Pairing of 8 active neutrons in the orbits above ⁹⁰Zr: quasi-spin bounds

Above a frozen core, the model keeps five levels (d5/2, s1/2, d3/2, g7/2, h11/2) at ε = 0, 1.2, 2, 2.2, 2.9 MeV, with room for Ω = 3, 1, 2, 4, 6 time-reversed pairs. All 8 neutrons are paired (seniority 0). With p_j pairs in level j, and S₊ = Σ S_j₊ creating a pair in any state,
H = 2.4 p₂ + 4 p₃ + 4.4 p₄ + 5.8 p₅ − G S₊S₋, G = 1 MeV.
Bound the lowest energy E in this sector.

Bounds are rounded outwards (lower ones down, upper ones up), and the terms that go into them to the safe side. Gaps come from the printed numbers, unless stated otherwise.

The levels are quasi-spins 3/2, 1/2, 1, 2, 3, with S_j₊S_j₋ = p_j(Ω_j − p_j + 1). The Fermi sea p = (3, 1, 0, 0, 0) gives E ≤ 2.4 − 1·(3·1 + 1·1) = −1.6. The total quasi-spin is ≤ 8, so its Casimir gives S₊S₋ ≤ 4·13 = 52 and E ≥ 2.4 − 1·52 = −49.6. The state φ that attains 52 fills each level to 1/4, and has energy (1/4)·62.8 − 52 ≤ −36.3.

Cauchy–Schwarz. With weights w = 0.22, 0.08, 0.14, 0.25, 0.31 of sum 1, S₊S₋ ≤ Σ S_j₊S_j₋/w_j, so H ≥ Σ f_j(p_j) with convex f_j:
f₁ = −(1/0.22) p(4 − p), increments −13.6, −4.5, 4.5
f₂ = 2.4 p − (1/0.08) p(2 − p), increments −10.1
f₃ = 4 p − (1/0.14) p(3 − p), increments −10.3, 4.0
f₄ = 4.4 p − (1/0.25) p(5 − p), increments −11.6, −3.6, 4.4, 12.4
f₅ = 5.8 p − (1/0.31) p(7 − p), increments −13.6, −7.1, −0.7, 5.8, 12.3, 18.7
The 4 smallest increments end at −10.3 (next: −10.1) and give p = (1, 0, 1, 1, 1), so E ≥ −13.64 + 0 − 10.29 − 11.6 − 13.56 ≥ −49.1.

Pair vibrations (RPA). Close the lowest level, with three pairs and energy 0. Let b = S_j₋/√Ω_j above and S_j₊/√Ω_j below. Then b†b is at most the number of excitations and [b, b†] ≤ 1, so Bogoliubov's sum of squares for true bosons, if stable, still bounds H from below. Give the bosons the coupling 0.15, and bound the other 0.85 of G by the Casimir. The modes solve
3/z + 1/(2.4 − z) + 2/(4 − z) + 4/(4.4 − z) + 6/(5.8 − z) = 1/0.15.
At z = 1.48 the left side is at most 2.0271 + 1.0870 + 0.7937 + 1.3699 + 1.3889 < 1/0.15, so this chemical potential is stable, and the root below that is ≤ 1.11. Its shift from the closed level gives the zero-point energy, and the extra pair counts at the chemical potential, so E ≥ 0 + 1.48 − (1.11 − 0) − 0.85·52 ≥ −43.9.

Two-level pieces. Write H as a sum of four pieces, each with one step of the spectrum and a share of G, so that E is at least the sum of their minima. With q pairs above level k, a piece is tridiagonal in q, for two quasi-spins that Perron–Frobenius makes maximal.
k | piece | quasi-spins | q | lowest ≥
1 | 2.4 q − 0.39 S₊S₋ | 3/2, 13/2 | 1 to 4 | −12.991
2 | 1.6 q − 0.29 S₊S₋ | 2, 6 | 0 to 4 | −10.643
3 | 0.4 q − 0.08 S₊S₋ | 3, 5 | 0 to 4 | −3.258
4 | 1.4 q − 0.24 S₊S₋ | 5, 3 | 0 to 4 | −10.740
Piece 1 has diagonal (−3.84, −6.12, −6.84, −6) and off-diagonal −0.39·(√72, √132, √120). Shifted by 12.991, its pivots are 9.15, 5.67, 2.61, 0.0052 > 0.
Piece 2 has diagonal (−1.16, −3.62, −4.92, −5.06, −4.04) and off-diagonal −0.29·(√48, √132, √180, 12). Shifted by 10.643, its pivots are 9.48, 6.60, 4.04, 1.84, 0.0079 > 0.
Piece 3 has diagonal (−0.96, −1.36, −1.44, −1.2, −0.64) and off-diagonal −0.08·(√120, √216, √240, √168). Shifted by 3.258, its pivots are 2.30, 1.56, 0.934, 0.413, 0.017 > 0.
Summing all four, E ≥ −37.632.

Barta. No off-diagonal element of H is positive, so E is at least the least local energy Hψ/ψ of any ψ > 0. With the amplitude Π x_j^p_j on each placement of the 4 pairs, Hψ/ψ = Σ 2ε_j p_j − G[4 + (Σ p_j/x_j)(Σ (Ω_j − p_j) x_j)]. For x = 1, 0.851, 0.76, 0.742, 0.685, the five lowest of the 49 fillings p and the highest are
(0, 0, 2, 2, 0): 16.8 − 1·(4 + 5.327·9.445) ≥ −37.514
(0, 0, 1, 3, 0): 17.2 − 1·(4 + 5.35892·9.463) ≥ −37.512
(0, 0, 0, 4, 0): 17.6 − 1·(4 + 5.39084·9.481) ≥ −37.511
(3, 0, 1, 0, 0): 4 − 1·(4 + 4.3158·8.689) ≥ −37.500
(3, 1, 0, 0, 0): 2.4 − 1·(4 + 4.1751·8.598) ≥ −37.498
(1, 1, 0, 0, 2): 14 − 1·(4 + 5.0948·9.228) ≥ −37.015
So E ≥ −37.514.

The projected BCS state (S₁₊ + 0.85 S₂₊ + 0.77 S₃₊ + 0.75 S₄₊ + 0.69 S₅₊)⁴|0⟩/4! has a squared norm of about 269, the t⁴ coefficient of (1 + t)³ (1 + 0.7225 t) (1 + 0.5929 t)² (1 + 0.5625 t)⁴ (1 + 0.4761 t)⁶. It has ⟨p⟩ ≈ 1.08, 0.284, 0.486, 0.932, 1.22 and, from unrounded values, Σ 2ε_j⟨p_j⟩ ≤ 13.7822 and ⟨S₊S₋⟩ ≥ 51.0251, so E ≤ 13.7822 − 1·51.0251 ≤ −37.242. Barta's least and greatest local energies Hψ/ψ for a converged ψ > 0 (49 components, 10 ms) give −37.244 ≤ E ≤ −37.243, with ⟨p⟩ ≈ 1.09, 0.285, 0.484, 0.930, 1.21. That upper bound is a gain of 35.643 MeV on the sea, of which this projected state misses 0.0028%.

The column G = 1 gives the gap from each lower bound above to −37.243, as a share of that gain. The other two use their own gains, and retuned, unrounded bounds.
method | G = 0.25 | G = 1 | G = 4 | time
Casimir | 309% | 35% | 7.3% | <1 ms
Cauchy–Schwarz | 67% | 33% | 25% | 50 ms
bosons | 110% | 19% | 4.0% | 0.1 s
two-level pieces | 39% | 1.1% | 0.052% | 60 ms
Barta | 31% | 0.76% | 0.030% | 20 ms